Eight s and d bosons between the U(5) and SU(3) limits: the lowest L = 8 level

In the interacting boson model of a nucleus, eight bosons occupy one s and five d states. With n_d the number of d bosons, d̃_m = (−1)^m d_(−m) and T_k = [d† × d̃] coupled to rank k,
H = 30 n_d − Q·Q, Q = d†s + s†d̃ − (√7/2) T₂,
in units of the quadrupole strength. Bound E, the lowest energy with angular momentum L = 8.

After allowing for any numerical error, bounds are rounded outwards (lower ones down, upper ones up), and gaps come from the printed numbers. In the pair matrices, diagonal elements are rounded down, and the others away from zero.

Q is a generator of SU(3), and Q·Q = C/2 − 3L(L + 1)/8, with the Casimir C = λ² + μ² + λμ + 3λ + 3μ. So at L = 8, H = f − 0.5 C, with f = 30 n_d + 27, and E is at least the sum of the parts' minima. This L needs n_d ≥ 4, so f ≥ 147. With C ≤ 16·19 (at λ = 16, μ = 0), E ≥ 147 − 152 ≥ −5.00.

H is also a sum over 28 pairs, once one-body terms are shared among 7 partners. On the pair states (s², d²) of spin 0, (sd, d²) of spin 2 and d² of spin 4, the pair Hamiltonian, rounded so that its lowest eigenvalues can only fall, is [−1.4286, −4.4722; −4.4722, 4.2857], [1.1785, 3.7417; 3.7417, 8.5357] and 6.7857, with lowest eigenvalues ≥ −3.8785, −0.3901 and 6.7857. So E ≥ 28·(−3.8785) ≥ −108.60. Fixing ⟨L·L⟩ = 72 gives −3.55. That optimum is no state, since its unrounded moments give ⟨|d†s − s†d̃|²⟩ ≈ −14.

Squares of one-body operators can't be negative, so they can be subtracted from H first, as can any multiple of L·L − 72, which vanishes in this sector. The best choice, rounded, is O₁†·O₁ + 0.88 (L·L − 72), with O₁ = −0.4 d†s + s†d̃ + 0.1 (√7/2) T₂. The pair matrices become [0.6057, −2.6833; −2.6833, 15.2742], [1.2675, 3.6295; 3.6295, 14.2867] and 0.1992, with lowest eigenvalues ≥ 0.1302, 0.324 and 0.1992. So E ≥ 28·0.1302 ≥ 3.64. Unrounded, the bound is 4.82. Reoptimized, it falls to −3.55 without the squares of rank 2, while any other one kind can be left out to these digits.

The lowest L = 8 states of the three symmetry limits, and diagonalization (32 states), give upper bounds. The relaxations' moments are uncertified.
source | bound on E | ⟨n_d⟩ | ⟨n_d²⟩ | ⟨Q·Q⟩
U(5) vibrator | ≤ 51.01 | 4.00 | 16.00 | 69.00
O(6) γ-soft rotor | ≤ 53.96 | 4.67 | 22.75 | 86.04
SU(3) rotor | ≤ 48.34 | 5.78 | 34.60 | 125.00
diagonalization | ≤ 27.64 | 4.57 | 21.54 | 109.49
with squares (40 ms) | ≥ 4.82 | 2.75 | 19.44 | 77.63
pairs and L·L (30 ms) | ≥ −3.55 | 2.86 | 22.90 | 89.42
So 4.82 ≤ E ≤ 27.64, with the lower bound from the unrounded squares, which aren't printed. Relative to the quadrupole energy 109.49, the gaps are 30% for the separate Casimirs, 28% for pairs with ⟨L·L⟩ fixed and 21% with squares. Those last two fix only the mean of L·L, and mixing 9/34 of the true L = 16 level into the L = 0 one meets that at the energy (9/34)·190.00 + (25/34)·(−56.87) ≈ 8.48, which no positivity condition could exclude.

Two lower bounds and the upper bound, for even L up to 8:
L | Casimirs | with squares | E ≤
0 | −152.00 | −58.14 | −56.87
2 | −119.75 | −53.01 | −43.99
4 | −84.50 | −40.88 | −25.45
6 | −46.25 | −21.61 | −1.45
8 | −5.00 | 4.82 | 27.64
E(2) − E(0) lies between 3.86 and 14.15, and the ratio [E(4) − E(0)]/[E(2) − E(0)] between 1.21 and 8.14.